Two electrons in a prolate quantum dot

Two electrons in a trap with frequencies 3, 3 and 1 have the relative Hamiltonian H = p² + ¼[9(x² + y²) + z²] + λ/r on ℝ³, in oscillator units, with λ = 20. E₁ ≤ E₂ ≤ … are its singlet levels that are odd in z, with angular momentum 1 about that axis.

Bounds, including ρ, are rounded outwards (lower ones down, upper ones up). Gaps come from the printed numbers.

At λ = 0, the levels (i + ½) + 3(j + 1), with i odd and j = 1, 3, …, begin with 7.5 at (1, 1), 9.5 at (3, 1), 11.5 at (5, 1), 13.5 at (1, 3), 13.5 at (7, 1), 15.5 at (3, 3), 15.5 at (9, 1), 17.5 at (5, 3), 17.5 at (11, 1) and 19.5 at (1, 5). The tangent 20/r ≥ 30/3.51 − 10r²/3.51³ takes 0.924993 off each squared trap frequency, leaving modes 0.27387 and 2.84166. So E₁ ≥ 14.641 from 8.54701 + 1.5 × 0.27387 + 2 × 2.84166 and E₂ ≥ 15.188 from 8.54701 + 3.5 × 0.27387 + 2 × 2.84166.

Trial functions are rᵏ Y(l, m = 1) exp(−0.425r²), with θ the angle from the z axis and |l| ≤ k ≤ D. H sends rᵏ to [l(l + 1) − k(k + 1)]rᵏ⁻² + λrᵏ⁻¹ + (1.7k + 2.55)rᵏ + (1.5275 − 2 cos²θ)rᵏ⁺², and between l = 2, 4 and 6, cos²θ has diagonal 3/7, 37/77, 27/55 and couplings √(8/147) and √(280/4719).

Levels rise with λ, and if Eₙ₊₁ ≥ ρ, a state with mean η < ρ and variance σ² proves Eₙ ≥ η − σ²/(ρ − η). So start from E₁₀ ≥ 19.5, and raise λ while the Ritz value of E₉ (D = 28) stays under that.
λ | Ritz values just below η | η − σ²/(ρ − η) | from here on
5.5 | 15.99, 17.25, 17.67, 19.13 | 19.4554 − 0.0056/(19.5 − 19.4554) | E₉ ≥ 19.329
6 | 15.57, 16.19, 17.40, 17.86 | 19.27441 − 0.0396/(19.329 − 19.27441) | E₈ ≥ 18.549
7.5 | 14.33, 16.08, 16.79, 17.87 | 18.4229 − 0.00074/(18.549 − 18.4229) | E₇ ≥ 18.417
9 | 13.23, 14.88, 16.58, 17.36 | 18.3400 − 0.0084/(18.417 − 18.3400) | E₆ ≥ 18.23
11 | 12.37, 13.96, 15.59, 17.25 | 18.0825 − (9.8×10⁻⁵)/(18.23 − 18.0825) | E₅ ≥ 18.081
13 | 13.07, 14.67, 16.28 | 17.90373 − 0.00205/(18.081 − 17.90373) | E₄ ≥ 17.892
17.5 | 14.52, 16.14 | 17.7491 − 0.00056/(17.892 − 17.7491) | E₃ ≥ 17.745

At λ = 20, take ρ = 17.745. On the lowest two Ritz vectors, each negative eigenvalue μ of H − ρ against (H − ρ)² gives one of Lehmann's lower bounds ρ + 1/μ, from E₂ down. E₁'s gap is relative to its Coulomb shift 7.77.
D | functions | E₂ | E₁ | σ² for E₁ | gap | time
4 | 4 | [5.92, 21.90] | ≤ 17.304 | 5.5 | – | 7 ms
6 | 9 | [14.68, 19.53] | ≤ 16.178 | 3.6 | – | 7 ms
8 | 16 | [15.26, 18.26] | ≤ 15.641 | 2.1 | – | 10 ms
12 | 36 | [15.42, 17.18] | [13.03, 15.31] | 0.46 | 29% | 20 ms
16 | 64 | [16.38, 16.93] | [15.244, 15.269] | 0.041 | 0.32% | 40 ms
24 | 144 | [16.8950, 16.8973] | [15.266114, 15.266137] | 5.5×10⁻⁵ | 0.00030% | 0.10 s
32 | 256 | [16.8971628, 16.8971646] | [15.266134738, 15.266134748] | 2.3×10⁻⁸ | 1.3×10⁻⁷% | 0.22 s
Neither 9.5 nor 15.188 could have served as Temple's ρ for E₁. E₁'s trial state has weights 0.1919, 0.3763, 0.2694, 0.1153, 0.0358, 0.0089, 0.0019, 0.0004 in l = 2, 4, 6, 8, 10, 12, 14, 16, and under 0.0001 in each other l.